Pairing of 10 active neutrons in orbits of a spherical Nilsson potential: quasi-spin bounds

Above a frozen core, the model keeps four levels (0h9/2, 2p3/2, 0i13/2, 1f5/2) at ε = 0, 1.3, 1.4, 2.1 MeV, with room for Ω = 5, 2, 7, 3 time-reversed pairs. All 10 neutrons are paired (seniority 0). With p_j pairs in level j, and S₊ = Σ S_j₊ creating a pair in any state,
H = 2.6 p₂ + 2.8 p₃ + 4.2 p₄ − G S₊S₋, G = 0.6 MeV.
Bound the lowest energy E in this sector.

Bounds are rounded outwards (lower ones down, upper ones up), and the terms that go into them to the safe side. Gaps come from the printed numbers, unless stated otherwise.

The levels are quasi-spins 5/2, 1, 7/2, 3/2, with S_j₊S_j₋ = p_j(Ω_j − p_j + 1). The Fermi sea p = (5, 0, 0, 0) gives E ≤ 0 − 0.6·(5·1) = −3. The total quasi-spin is ≤ 17/2, so its Casimir gives S₊S₋ ≤ 5·13 = 65 and E ≥ 0 − 0.6·65 = −39. The state φ that attains 65 fills each level to 5/17, and has energy (5/17)·37.4 − 39 ≤ −28.00.

Cauchy–Schwarz. With weights w = 0.32, 0.15, 0.35, 0.18 of sum 1, S₊S₋ ≤ Σ S_j₊S_j₋/w_j, so H ≥ Σ f_j(p_j) with convex f_j:
f₁ = −(0.6/0.32) p(6 − p), increments −9.38, −5.63, −1.88, 1.88, 5.63
f₂ = 2.6 p − (0.6/0.15) p(3 − p), increments −5.40, 2.60
f₃ = 2.8 p − (0.6/0.35) p(8 − p), increments −9.20, −5.77, −2.34, 1.09, 4.51, 7.94, 11.37
f₄ = 4.2 p − (0.6/0.18) p(4 − p), increments −5.80, 0.87, 7.53
The 5 smallest increments end at −5.63 (next: −5.40) and give p = (2, 0, 2, 1), so E ≥ −15 + 0 − 14.972 − 5.8 ≥ −35.78.

Schur complement. The state φ draws 5 of 17 places without replacement, so its energy variance is (5·12/16)·[121.32/17 − (37.4/17)²] ≤ 8.612. Orthogonal to φ the quasi-spin is ≤ 15/2, so S₊S₋ ≤ 4·12 and H ≥ 0 − 0.6·48 = −28.8. The lower root of (−28 − E)(−28.8 − E) = 8.612 gives E ≥ −31.37.

Two-level pieces. Write H as a sum of three pieces, each with one step of the spectrum and a share of G, so that E is at least the sum of their minima. With q pairs above level k, a piece is tridiagonal in q, for two quasi-spins that Perron–Frobenius makes maximal.
k | piece | quasi-spins | q | lowest ≥
1 | 2.6 q − 0.42 S₊S₋ | 5/2, 6 | 0 to 5 | −18.908
2 | 0.2 q − 0.036 S₊S₋ | 7/2, 5 | 0 to 5 | −1.813
3 | 1.4 q − 0.144 S₊S₋ | 7, 3/2 | 0 to 3 | −8.485
Piece 1 has diagonal (−2.1, −5.8, −7.82, −8.16, −6.82, −3.8) and off-diagonal −0.42·(√60, √176, √270, √288, √200). Shifted by 18.908, its pivots are 16.8, 12.5, 8.60, 5.21, 2.34, 0.0092 > 0.
Piece 2 has diagonal (−0.54, −0.736, −0.788, −0.696, −0.46, −0.08) and off-diagonal −0.036·(√150, √288, √360, √336, √210). Shifted by 1.813, its pivots are 1.27, 0.924, 0.621, 0.366, 0.163, 0.063 > 0.
Piece 3 has diagonal (−7.2, −5.368, −2.96, 0.024) and off-diagonal −0.144·(√150, √176, √108). Shifted by 8.485, its pivots are 1.29, 0.696, 0.285, 0.65 > 0.
Summing all three, E ≥ −29.206.

Barta. No off-diagonal element of H is positive, so E is at least the least local energy Hψ/ψ of any ψ > 0. With the amplitude Π x_j^p_j on each placement of the 5 pairs, Hψ/ψ = Σ 2ε_j p_j − G[5 + (Σ p_j/x_j)(Σ (Ω_j − p_j) x_j)]. For x = 1, 0.76, 0.746, 0.661, the five lowest of the 42 fillings p and the highest are
(0, 0, 2, 3): 18.2 − 0.6·(5 + 7.2196·10.25) ≥ −29.201
(0, 0, 5, 0): 14 − 0.6·(5 + 6.7025·9.995) ≥ −29.195
(0, 1, 4, 0): 13.8 − 0.6·(5 + 6.6778·9.981) ≥ −29.191
(0, 1, 1, 3): 18 − 0.6·(5 + 7.19485·10.236) ≥ −29.188
(0, 2, 3, 0): 13.6 − 0.6·(5 + 6.6531·9.967) ≥ −29.187
(3, 0, 0, 2): 8.4 − 0.6·(5 + 6.02572·9.403) ≥ −28.596
So E ≥ −29.201.

The projected BCS state (S₁₊ + 0.77 S₂₊ + 0.75 S₃₊ + 0.66 S₄₊)⁵|0⟩/5! has a squared norm of about 797, the t⁵ coefficient of (1 + t)⁵ (1 + 0.5929 t)² (1 + 0.5625 t)⁷ (1 + 0.4356 t)³. It has ⟨p⟩ ≈ 1.98, 0.546, 1.83, 0.640 and, from unrounded values, Σ 2ε_j⟨p_j⟩ ≤ 9.24013 and ⟨S₊S₋⟩ ≥ 63.51189, so E ≤ 9.24013 − 0.6·63.51189 ≤ −28.8670. Barta's least and greatest local energies Hψ/ψ for a converged ψ > 0 (42 components, 10 ms) give −28.8675 ≤ E ≤ −28.8674, with ⟨p⟩ ≈ 1.98, 0.541, 1.84, 0.640. That upper bound is a gain of 25.8674 MeV on the sea, of which this projected state misses 0.0015%.

The column G = 0.6 gives the gap from each lower bound above to −28.8674, as a share of that gain. The other two use their own gains, and retuned, unrounded bounds.
method | G = 0.15 | G = 0.6 | G = 2.4 | time
Casimir | 453% | 39% | 8.1% | <1 ms
Cauchy–Schwarz | 52% | 27% | 23% | 30 ms
Schur | 353% | 9.7% | 0.055% | <1 ms
two-level pieces | 25% | 1.3% | 0.068% | 40 ms
Barta | 64% | 1.3% | 0.052% | 30 ms